A pseudospin-9/2 Bose gas with collision energies 2, 3, 8, 0, 8: bounds for all particle numbers

N bosons share the 10 states of a pseudospin f = 9/2, such as the lowest Landau level of a sphere with 9 vortices. With n_F the number of pairs of total spin F = 1, 3, 5, 7, 9,
H = 2 n₁ + 3 n₃ + 8 n₅ + 8 n₉.
Bound the ground-state energy E_N for every N, and the energy per pair e = lim 2E_N/N².

Bounds are rounded outwards (lower ones down, upper ones up), and the certificate's constant down. Gaps and percentages come from the printed numbers.

The energy per pair is linear in the fractions x_F of pairs with each F, and any condensate bounds it from above. In one Zeeman state the x_F are squared Clebsch–Gordan coefficients, and the energies are about 8 for |9/2⟩, 4.235 for |7/2⟩, 5.973 for |5/2⟩, 5.176 for |3/2⟩ and 4.856 for |1/2⟩. The lowest has x = (0, 0, 0, 8/17, 9/17). Among all superpositions of two Zeeman states, the following have the two lowest interior minima. The state √p |7/2⟩ + √(1 − p) |−3/2⟩ has at most (72/17) p² + 5.1760 (1 − p)² + 3.6180 p(1 − p), which is at most 3.220 at p = 0.581. The state √p |7/2⟩ + √(1 − p) |−1/2⟩ has at most (72/17) p² + 4.8559 (1 − p)² + (2896/561) p(1 − p), which is at most 3.539 at p = 0.579. Varying all 10 amplitudes gives e ≤ 3.179, with x ≈ (0.0059, 0.2778, 0.0646, 0.4247, 0.2270).

For k = 1, …, 9, the rank-k multipole's square, N + 2 Σ R_k(F) n_F with the 6j symbol R_k(F) = 10{9/2 9/2 F; 9/2 9/2 k}, isn't negative. So G_k = Σ R_k(F) x_F ≥ −1/(N − 1), which tends to 0. Minimizing over the x_F under such conditions bounds e from below. Start from e ≥ 0 at x₇ = 1, and each time impose the violated one that gains most. Bounds come from the unrounded minima.
1. G₃ = (−4550 x₁ + 555 x₃ + 2709 x₅ − 1568 x₇ + 1764 x₉)/6006 is −0.261 there. Imposing G₃ ≥ 0 gives e ≥ 2.215, at x₃ ≈ 0.7386 and x₇ ≈ 0.2614. In its place, G₂ (which was −0.48) would give 0.711.
2. G₁ = (−95 x₁ − 75 x₃ − 39 x₅ + 13 x₇ + 81 x₉)/99 is −0.525 there. Imposing G₁ ≥ 0 gives e ≥ 3.031, at x₅ = 21/65, x₇ = 549/884 and x₉ = 19/340. In its place, G₄ (which was −0.23) would give 2.643, G₇ (which was −0.17) would give 2.517 and G₆ (which was −0.062) would give 2.370.
3. G₂ = (58 x₁ + 23 x₃ − 19 x₅ − 32 x₇ + 36 x₉)/66 is −4/11 there. Imposing G₂ ≥ 0 gives e ≥ 3.044, at x₃ ≈ 0.294, x₅ ≈ 0.046, x₇ ≈ 0.436 and x₉ ≈ 0.224.
4. G₇ = (5746 x₁ − 11424 x₃ + 19176 x₅ + 4603 x₇ + 81 x₉)/43758 is −0.010 there. Imposing G₇ ≥ 0 gives e ≥ 3.117, at x₁ ≈ 0.007, x₃ ≈ 0.278, x₅ ≈ 0.059, x₇ ≈ 0.431 and x₉ ≈ 0.225.
All 9 now hold. As Σ x_F = 1,
2 x₁ + 3 x₃ + 8 x₅ + 8 x₉ ≥ 3.1168 + 7.067 G₃ + 0.5303 G₁ + 4.326 G₂ + 7.187 G₇,
so for every N, 3.1168 N(N − 1) − 19.1103 N ≤ 2E_N ≤ 3.179 N(N − 1). This certificate is rounded. The unrounded one, which isn't printed, proves the stronger 3.117.

Unrounded, the best condensate has, for k ≤ 8, G₁ ≈ 0, G₂ ≈ 0.0013, G₃ ≈ 0.0062, G₄ ≈ 0.028, G₅ ≈ 0.29, G₆ ≈ 0.082, G₇ ≈ 0.0016, G₈ ≈ 0.16. With its energy rounded up to 3.179, the excess of 0.0622 over 3.1168 comes from the certificate's terms (multiplier times value in the unrounded state), led by 7.067·0.00618 for G₃ (70%), 7.187·0.00164 for G₇ (19%) and 4.326·0.00130 for G₂ (9%). The other 2% is rounding.

Any q of the bosons have at least the q-particle ground energy, so that energy per pair also bounds e. It can be taken for the plain H, or after subtracting the best multiples of the G_k.
q | levels | e ≥, plain | e ≥, with G_k | gap | time
2 | 5 | 0.000 | 3.117 | 3.7% | <1 ms
3 | 15 | 1.368 | 3.117 | 3.7% | 80 ms
4 | 43 | 1.919 | 3.117 | 3.7% | 0.1 s
6 | 227 | 2.330 | 3.117 | 3.7% | 0.2 s
8 | 910 | 2.465 | 3.117 | 3.7% | 1 s
Gaps are shares of 267/55 − 3.179, the gain over the mean pair energy. So 3.117 ≤ e ≤ 3.179, with the lower bound from the unrounded certificate. With the energy capped at that upper bound, the linear program proves that the optimal condensate has x₁ ≤ 0.014 and a spin per boson, √(24.75 G₁), of at most 1.46.

At finite N, the bounds on E_N are:
N | ≥ (same certificate) | ≥ (linear program at this N) | ≤ (diagonalization) | ≤ (condensate)
5 | −16.7 | 6.0 | 22.1 | 31.8
6 | −10.6 | 12.9 | 35.0 | 47.7
8 | 10.8 | 37.4 | 69.1 | 89.1
9 | 26.2 | 54.5 | 94.2 | 114.5
12 | 91.0 | 122.7 | 183.7 | 209.9